Two-electron density-matrix bounds for AsO₂ with As–O1 at 2.8 Å, (7e, 7o)

The model geometry is C2v, with these bond lengths in Å: each As–O 1.63. Angle: O1–As–O2 126°. From there As–O1 is set to 2.8 Å, the pieces moving rigidly. H is the Coulomb Hamiltonian of 7 electrons in the 7 natural orbitals of a ²A′ CASSCF/def2-SVP solution, with 21 inner orbitals (16 a′, 5 a″) kept full. This finite model is defined by its integrals in double precision, and its lower bounds say nothing about the continuum.

Orbitals (Cs labels; main atomic weights):
1 (a′): σ(As–O2); O2 2p 69%, As 4p 26%
2 (a″): π(As–O2); O2 2p 68%, As 4p 31%
3 (a′): σ(As–O1); O1 2p 59%, As 4p 36%
4 (a′): O1 2p
5 (a′): σ*(As–O1); As 4p 52%, O1 2p 40%
6 (a″): π*(As–O2); As 4p 63%, O2 2p 31%
7 (a′): σ*(As–O2); As 4p 48%, O2 2p 19%, non-valence 17%

The determinant Φ with occupations |2221000⟩ and unpaired spins up lies at −2383.2622 hartree. E is H's lowest doublet eigenvalue, in millihartree (mEh) from there, and −E will be called the correlation energy. How closely does each positivity condition bound E, and what does it forbid?

Energy bounds are rounded outwards (lower ones down, upper ones up). The gaps and percentages that follow come from the printed numbers, and are rounded down where marked ≥.

⟨H⟩ is linear in the one- and two-electron density matrices (the moments), so its minimum under conditions that every state obeys is a lower bound, here certified in interval arithmetic. The minimizing moments are called the optimum. With annihilators a, occupations n = a†a and their total N, ⟨B†B⟩ ≥ 0 for any linear combination B of monomials aa (D), a†a† (Q) or a†a (G). For aaa (T1) or a†aa (T2), the three-electron terms cancel in ⟨B†B + BB†⟩ ≥ 0. With S_z = S = 1/2, the sum rules are ⟨X(N↑ − 4)⟩ = ⟨X(N↓ − 3)⟩ = ⟨XS₊⟩ = 0 for X = 1 or a†a. They fix 6 ↑↑, 12 ↑↓ and 3 ↓↓ electron pairs, and 3, 12 and 6 hole pairs. The 923 distinct moments fill blocks of these sizes.
operators | A′ | A″
D, Q, ΔS_z = 0 | 29 | 20
D, Q, ΔS_z = ±1 | 11 | 10
G, ΔS_z = 0 | 58 | 40
G, ΔS_z = ±1 | 29 | 20
T1, ΔS_z = ±1/2 | 75 | 72
T1, ΔS_z = ±3/2 | 15 | 20
T2, ΔS_z = ±1/2 | 260 | 230
T2, ΔS_z = ±3/2 | 75 | 72

H couples Φ by V = 196 mEh to a function with occupations |2201200⟩ that lies Δ = 276 above it, so those two alone reach about Δ/2 − √(V² + Δ²/4) = −102. Full CI (404 ²A′ functions) gives a state Ψ with the leading weights |2221000⟩ 0.642, |2201200⟩ 0.179, |2211100⟩ 0.115, |2021020⟩ 0.025, |1121011⟩ 0.012, |2001220⟩ 0.0072 and occupations 1.965, 1.904, 1.494, 1.000, 0.507, 0.096, 0.034. Ψ proves E ≤ −199.591 and is numerically exact, so a lower bound's gap to that is its own slack. Among cheaper upper bounds, CISD (89 functions) gives −172, CISDT (239 functions) gives −180.2 and CISDTQ (361 functions) gives −198.63, with excitations counted by orbital occupations.

In the ladder, Pauli caps each spin orbital at one electron. An eigenvalue is the least value of a condition's mean square over B with coefficients of norm 1, and the last column has those below −10⁻⁵ of the next two conditions, at each optimum.
conditions | E ≥ | gap | gap over −E | seconds | eigenvalues
D | −4974 | 4774.409 | 2392% | 0.6 | Q −2.5, G −8.9
D+Pauli | −4691 | 4491.409 | 2250% | 0.6 | Q −1.0, G −4.6
DQ | −1061 | 861.409 | 432% | 0.6 | G −1.2, T1 −0.50
DG | −208.95 | 9.359 | 4.7% | 0.9 | Q −0.062, T1 −0.061
DQG | −205.34 | 5.749 | 2.9% | 1 | T1 −0.024, T2 −0.034
DQG+T1 | −201.74 | 2.149 | 1.1% | 2.0 | T2 −0.0023
DQG+T2 | −200.012 | 0.421 | 0.21% | 11 | T1 −0.00011
DQG+T1+T2 | −200.005 | 0.414 | 0.21% | 13 | –

D alone lets orbital 1 [σ(As–O2)] hold 2.96 electrons, and Pauli closes 5.9% of the D gap.

The D+Pauli optimum violates Q, for example on orbital 1 [σ(As–O2)]. For B = a†₁↑a†₁↓, B†B = (1−n₁↑)(1−n₁↓) = 1 − n₁↑ − n₁↓ + n₁↑n₁↓ has the mean 0.008 in Ψ, but −0.692 in that optimum. In all, Q closes 81% of the D+Pauli gap. Imposing this inequality alone gives E ≥ −4517, or 4.8% of the gain from Q.

The DQ optimum violates G, for example on orbitals 1 [σ(As–O2)], 3 [σ(As–O1)] and 5 [σ*(As–O1)]. Take B₁ = a†₁↑a₅↓ and B₂ = a†₁↑a₃↓.
rounded mean of | Ψ | DQ
B₁†B₁ = (1−n₁↑)n₅↓ = n₅↓ − n₁↑n₅↓ | 0.004 | 0.001
B₂†B₂ = (1−n₁↑)n₃↓ = n₃↓ − n₁↑n₃↓ | 0.012 | −0.051
B₁†B₂ = (1 − n₁↑)a†₅↓a₃↓ | −0.003 | −0.172
The last column's −0.051 for B₂ is already impossible, and the cross term makes it worse. For B = B₁ + B₂, ⟨B†B⟩ = 0.001 − 0.051 − 2×0.172 = −0.394, against 0.010 in Ψ. In all, G closes 99.3% of the DQ gap. Imposing this 2×2 block alone gains next to nothing. All of G on these 3 orbitals gains next to nothing.

The DG optimum violates Q, for example on orbitals 1 [σ(As–O2)], 3 [σ(As–O1)] and 5 [σ*(As–O1)]. Take B₁ = a†₅↑a†₅↓, B₂ = a†₃↑a†₃↓ and B₃ = a†₁↑a†₁↓.
rounded mean of | Ψ | DG
B₁†B₁ = (1−n₅↑)(1−n₅↓) = 1 − n₅↑ − n₅↓ + n₅↑n₅↓ | 0.684 | 0.684
B₂†B₂ = (1−n₃↑)(1−n₃↓) = 1 − n₃↑ − n₃↓ + n₃↑n₃↓ | 0.191 | 0.180
B₃†B₃ = (1−n₁↑)(1−n₁↓) = 1 − n₁↑ − n₁↓ + n₁↑n₁↓ | 0.008 | 0.009
B₁†B₂ = a₅↓a₅↑a†₃↑a†₃↓ = a†₃↑a†₃↓a₅↓a₅↑ | −0.362 | −0.352
B₁†B₃ = a₅↓a₅↑a†₁↑a†₁↓ = a†₁↑a†₁↓a₅↓a₅↑ | −0.003 | −0.054
B₂†B₃ = a₃↓a₃↑a†₁↑a†₁↓ = a†₁↑a†₁↓a₃↓a₃↑ | 0.001 | −0.017
For B = B₁ + 2B₂ + 2B₃, the last column gives ⟨B†B⟩ = 0.684 + 4×0.180 + 4×0.009 − 4×0.352 − 4×0.054 − 8×0.017 = −0.320, against 0.028 in Ψ. In all, Q closes 39% of the DG gap. Imposing this 3×3 block alone gives E ≥ −208.81, or 3.9% of the gain from Q. All of Q on these 3 orbitals gives E ≥ −208.12, or 23% of that gain.

The DQG optimum violates T1, for example on orbitals 2 [π(As–O2)], 3 [σ(As–O1)], 5 [σ*(As–O1)] and 6 [π*(As–O2)]. Take B₁ = a₆↑a₅↑a₂↓ and B₂ = a₆↑a₃↓a₂↑ (braces are anticommutators).
rounded mean of | Ψ | DQG
{B₁†, B₁} = n₂↓n₅↑n₆↑ + (1−n₂↓)(1−n₅↑)(1−n₆↑) = 1 − n₂↓ − n₅↑ − n₆↑ + n₂↓n₅↑ + n₂↓n₆↑ + n₅↑n₆↑ | 0.009 | 0.015
{B₂†, B₂} = n₂↑n₃↓n₆↑ + (1−n₂↑)(1−n₃↓)(1−n₆↑) | 0.002 | 0.006
{B₁†, B₂} = [n₆↑ + (1−n₆↑)]a†₂↓a†₅↑a₃↓a₂↑ = a†₂↓a†₅↑a₃↓a₂↑ | 0.000 | −0.017
In the last column the cross term's size exceeds the Cauchy–Schwarz limit √(0.015×0.006) = 0.009. For B = B₁ + B₂, ⟨B†B + BB†⟩ = 0.015 + 0.006 − 2×0.017 = −0.013, against 0.011 in Ψ. In all, T1 closes 63% of the DQG gap. Imposing this 2×2 block alone gives E ≥ −205.32, or 0.6% of the gain from T1. All of T1 on these 4 orbitals gives E ≥ −204.70, or 18% of that gain.

The DQG optimum violates T2, for example on orbitals 4 [O1 2p] and 6 [π*(As–O2)]. For B = a†₆↑a₆↓a₄↓, {B†, B} = n₄↓(1−n₆↑)n₆↓ + (1−n₄↓)n₆↑(1−n₆↓) = n₆↑ − n₄↓n₆↑ + n₄↓n₆↓ − n₆↑n₆↓ has the mean 0.009 in Ψ, but −0.006 in that optimum. In all, T2 closes 93% of the DQG gap. Imposing this inequality alone gains next to nothing. All of T2 on these 2 orbitals gains next to nothing.

The DQG+T1 optimum violates T2, for example on orbitals 1 [σ(As–O2)], 2 [π(As–O2)], 3 [σ(As–O1)], 5 [σ*(As–O1)] and 7 [σ*(As–O2)]. Take B₁ = a†₂↓a₇↑a₂↑, B₂ = a†₁↓a₅↑a₁↑, B₃ = a†₁↓a₇↑a₁↑ and B₄ = a†₃↓a₇↑a₁↑, with {B₁†, B₂} = 0.
rounded mean of | Ψ | DQG+T1
{B₁†, B₁} = n₂↑(1−n₂↓)n₇↑ + (1−n₂↑)n₂↓(1−n₇↑) = n₂↓ − n₂↑n₂↓ + n₂↑n₇↑ − n₂↓n₇↑ | 0.011859 | 0.012940
{B₂†, B₂} = n₁↑(1−n₁↓)n₅↑ + (1−n₁↑)n₁↓(1−n₅↑) | 0.008660 | 0.009549
{B₃†, B₃} = n₁↑(1−n₁↓)n₇↑ + (1−n₁↑)n₁↓(1−n₇↑) | 0.001609 | 0.001803
{B₄†, B₄} = n₁↑(1−n₃↓)n₇↑ + (1−n₁↑)n₃↓(1−n₇↑) | 0.001425 | 0.001370
{B₁†, B₃} = [n₇↑ + (1−n₇↑)]a†₁↓a†₂↑a₂↓a₁↑ = a†₁↓a†₂↑a₂↓a₁↑ | −0.003652 | −0.004318
{B₁†, B₄} = −[n₇↑ + (1−n₇↑)]a†₂↑a†₃↓a₂↓a₁↑ = −a†₂↑a†₃↓a₂↓a₁↑ | 0.000249 | 0.000412
{B₂†, B₃} = [n₁↑(1−n₁↓) − (1−n₁↑)n₁↓]a†₅↑a₇↑ = (n₁↑ − n₁↓)a†₅↑a₇↑ | 0.001309 | 0.001734
{B₂†, B₄} = −[n₁↑ + (1−n₁↑)]a†₃↓a†₅↑a₇↑a₁↓ = −a†₃↓a†₅↑a₇↑a₁↓ | 0.000010 | −0.000009
{B₃†, B₄} = −[n₁↑n₇↑ − (1−n₁↑)(1−n₇↑)]a†₃↓a₁↓ = (1 − n₁↑ − n₇↑)a†₃↓a₁↓ | 0.000136 | 0.000201
For B = 2B₁ − B₂ + 6B₃ − B₄, the last column gives ⟨B†B + BB†⟩ = 4×0.012940 + 0.009549 + 36×0.001803 + 0.001370 − 24×0.004318 − 4×0.000412 − 12×0.001734 − 2×0.000009 − 12×0.000201 = −0.000931, against 0.009481 in Ψ. In all, T2 closes 81% of the DQG+T1 gap. Imposing this 4×4 block alone gains next to nothing. All of T2 on these 5 orbitals gives E ≥ −201.71, or 1.7% of the gain from T2.

The optima's moments, here and above, are uncertified. In this selection, n with no arrow counts both spins, and S is an orbital's spin.
rounded mean of | Ψ | DQG+T1+T2 | DQG+T1 | DQG | DQ
n₁ | 1.965 | 1.964 | 1.962 | 1.961 | 1.662
n₂ | 1.904 | 1.904 | 1.900 | 1.884 | 1.517
n₃ | 1.494 | 1.493 | 1.494 | 1.493 | 1.052
n₄ | 1.000 | 1.000 | 1.001 | 1.007 | 1.000
n₅ | 0.507 | 0.507 | 0.507 | 0.506 | 0.951
n₆ | 0.096 | 0.096 | 0.100 | 0.111 | 0.484
n₇ | 0.034 | 0.035 | 0.036 | 0.038 | 0.334
a†₅↑a†₅↓a₃↓a₃↑ | −0.362 | −0.361 | −0.361 | −0.357 | −0.148
a†₆↑a†₆↓a₂↓a₂↑ | −0.189 | −0.188 | −0.192 | −0.196 | −0.282
a†₇↑a†₇↓a₁↓a₁↑ | −0.086 | −0.087 | −0.089 | −0.094 | −0.182
S₃·S₄ | −0.061 | −0.061 | −0.062 | −0.064 | −0.184
S₄·S₅ | −0.061 | −0.061 | −0.061 | −0.056 | −0.243

So −200.005 ≤ E ≤ −199.591. CISD provably holds at least 172/205.34 ≥ 83.7% of the correlation energy by DQG, and 172/200.005 ≥ 85.9% by DQG+T1+T2.